Pairing of 15 active neutrons in the orbits above ⁵⁶Ni: quasi-spin bounds

Above a frozen core, the model keeps five levels (p3/2, f5/2, p1/2, g9/2, d5/2) at ε = 0, 0.8, 1.1, 3.5, 6 MeV, with room for 2, 3, 1, 5, 3 time-reversed pairs. Of the 15 neutrons, one in g9/2 stays unpaired (seniority 1), and its fixed energy 3.5 is left out. With p_j pairs in level j, and S₊ = Σ S_j₊ creating a pair in any state,
H = 1.6 p₂ + 2.2 p₃ + 7 p₄ + 12 p₅ − G S₊S₋, G = 0.25 MeV.
Bound the lowest energy E in this sector.

Bounds are rounded outwards (lower ones down, upper ones up), and the terms that go into them to the safe side. Gaps come from the printed numbers, unless stated otherwise.

Blocking leaves Ω = 2, 3, 1, 4, 3 places for 7 pairs. The levels are quasi-spins 1, 3/2, 1/2, 2, 3/2, with S_j₊S_j₋ = p_j(Ω_j − p_j + 1). The Fermi sea p = (2, 3, 1, 1, 0) gives E ≤ 14 − 0.25·(2·1 + 3·1 + 1·1 + 1·4) = 11.5. The total quasi-spin is ≤ 13/2, so its Casimir gives S₊S₋ ≤ 7·7 = 49 and E ≥ 14 − 0.25·49 = 1.75. The state φ that attains 49 fills each level to 7/13, and has energy (7/13)·71 − 12.25 ≤ 25.981.

Schur complement. The state φ draws 7 of 13 places without replacement, so its energy variance is (7·6/12)·[640.52/13 − (71/13)²] ≤ 68.0483. Orthogonal to φ the quasi-spin is ≤ 11/2, so S₊S₋ ≤ 6·6 and H ≥ 14 − 0.25·36 = 5. With φ's energy rounded down, the lower root of (25.9807 − E)(5 − E) = 68.0483 gives E ≥ 2.145.

Cauchy–Schwarz. Here the hole ordering S₊S₋ = S₋S₊ + 1 does better. With weights w = 0.071, 0.139, 0.052, 0.432, 0.306 of sum 1, S₋S₊ ≤ Σ S_j₋S_j₊/w_j, so H ≥ Σ f_j(p_j) − 0.25 with convex f_j:
f₁ = −(0.25/0.071)(p + 1)(2 − p), increments 0, 7.042
f₂ = 1.6 p − (0.25/0.139)(p + 1)(3 − p), increments −0.199, 3.399, 6.996
f₃ = 2.2 p − (0.25/0.052)(p + 1)(1 − p), increments 7.008
f₄ = 7 p − (0.25/0.432)(p + 1)(4 − p), increments 5.843, 7.000, 8.157, 9.315
f₅ = 12 p − (0.25/0.306)(p + 1)(3 − p), increments 11.183, 12.817, 14.451
The 7 smallest increments end at 7.008 (next: 7.042) and give p = (1, 3, 1, 2, 0), so E ≥ −7.0423 + 4.8 + 2.2 + 10.5277 − 2.451 − 0.25 ≥ 7.784.

Two-level pieces. Write H as a sum of four pieces, each with one step of the spectrum and a share of G, so that E is at least the sum of their minima. With q pairs above level k, a piece is tridiagonal in q, for two quasi-spins that Perron–Frobenius makes maximal.
k | piece | quasi-spins | q | lowest ≥
1 | 1.6 q − 0.0025 S₊S₋ | 1, 11/2 | 5 to 7 | 7.9072
2 | 0.6 q − 0.02 S₊S₋ | 5/2, 4 | 2 to 7 | 0.7440
3 | 4.8 q − 0.225 S₊S₋ | 3, 7/2 | 1 to 7 | 0.6261
4 | 5 q − 0.0025 S₊S₋ | 5, 3/2 | 0 to 3 | −0.0702
Piece 1 has diagonal (7.9075, 9.505, 11.1125) and off-diagonal −0.0025·(√72, √70). Shifted by −7.9072, its pivots are 0.000300, 0.0978, 3.2 > 0.
Piece 2 has diagonal (0.82, 1.28, 1.82, 2.44, 3.14, 3.92) and off-diagonal −0.02·(√90, √160, √180, 12, √70). Shifted by −0.7440, its pivots are 0.0760, 0.0623, 0.0490, 0.226, 2.14, 3.2 > 0.
Piece 4 has diagonal (−0.07, 4.9175, 9.915, 14.9225) and off-diagonal −0.0025·(√84, √120, √90). Shifted by 0.0702, its pivots are 0.000200, 2.36, 9.98, 15 > 0.
Summing all four, E ≥ 9.207.

Pair vibrations (RPA). Close the lowest three levels, with six pairs and energy 7. Let b = S_j₋/√Ω_j above and S_j₊/√Ω_j below. Then b†b is at most the number of excitations and [b, b†] ≤ 1, so Bogoliubov's sum of squares for true bosons, if stable, still bounds H from below. Give the bosons the coupling 0.24, and bound the other 0.01 of G by the Casimir. The modes solve
2/z + 3/(z − 1.6) + 1/(z − 2.2) + 4/(7 − z) + 3/(12 − z) = 1/0.24.
At z = 5.1426 the left side is at most 0.38891 + 0.84684 + 0.33984 + 2.15355 + 0.43749 < 1/0.24, so this chemical potential is stable, and the roots below that are ≤ 0.323, 2.0097 and 3.7521. Their shifts from the closed levels give the zero-point energy, and the extra pair counts at the chemical potential, so E ≥ 7 + 5.1426 − (0.323 − 0) − (2.0097 − 1.6) − (3.7521 − 2.2) − 0.01·49 ≥ 9.367.

The projected BCS state (S₁₊ + 0.78 S₂₊ + 0.7 S₃₊ + 0.11 S₄₊ + 0.031 S₅₊)⁷|blocked⟩/7! has a squared norm of about 0.00671, the t⁷ coefficient of (1 + t)² (1 + 0.6084 t)³ (1 + 0.49 t) (1 + 0.0121 t)⁴ (1 + 0.000961 t)³. It has ⟨p⟩ ≈ 1.96, 2.91, 0.963, 1.09, 0.0704 and, from unrounded values, Σ 2ε_j⟨p_j⟩ ≤ 15.26004 and ⟨S₊S₋⟩ ≥ 18.58771, so E ≤ 15.26004 − 0.25·18.58771 ≤ 10.6132. Barta's least and greatest local energies Hψ/ψ for a converged ψ > 0 (77 components, 20 ms) give 10.5684 ≤ E ≤ 10.5685, with ⟨p⟩ ≈ 1.96, 2.91, 0.961, 1.11, 0.0639. That upper bound is a gain of 0.9315 MeV on the sea, of which this projected state misses 4.8%.

The column G = 0.25 gives the gap from each lower bound above to 10.5685, as a share of that gain. The other two use their own gains, and retuned, unrounded bounds.
method | G = 0.0625 | G = 0.25 | G = 1 | time
Casimir | 5434% | 947% | 96% | <1 ms
Schur | 9524% | 904% | 52% | <1 ms
Cauchy–Schwarz | 1278% | 299% | 86% | 40 ms
two-level pieces | 477% | 146% | 11% | 0.2 s
bosons | 26% | 129% | 58% | 90 ms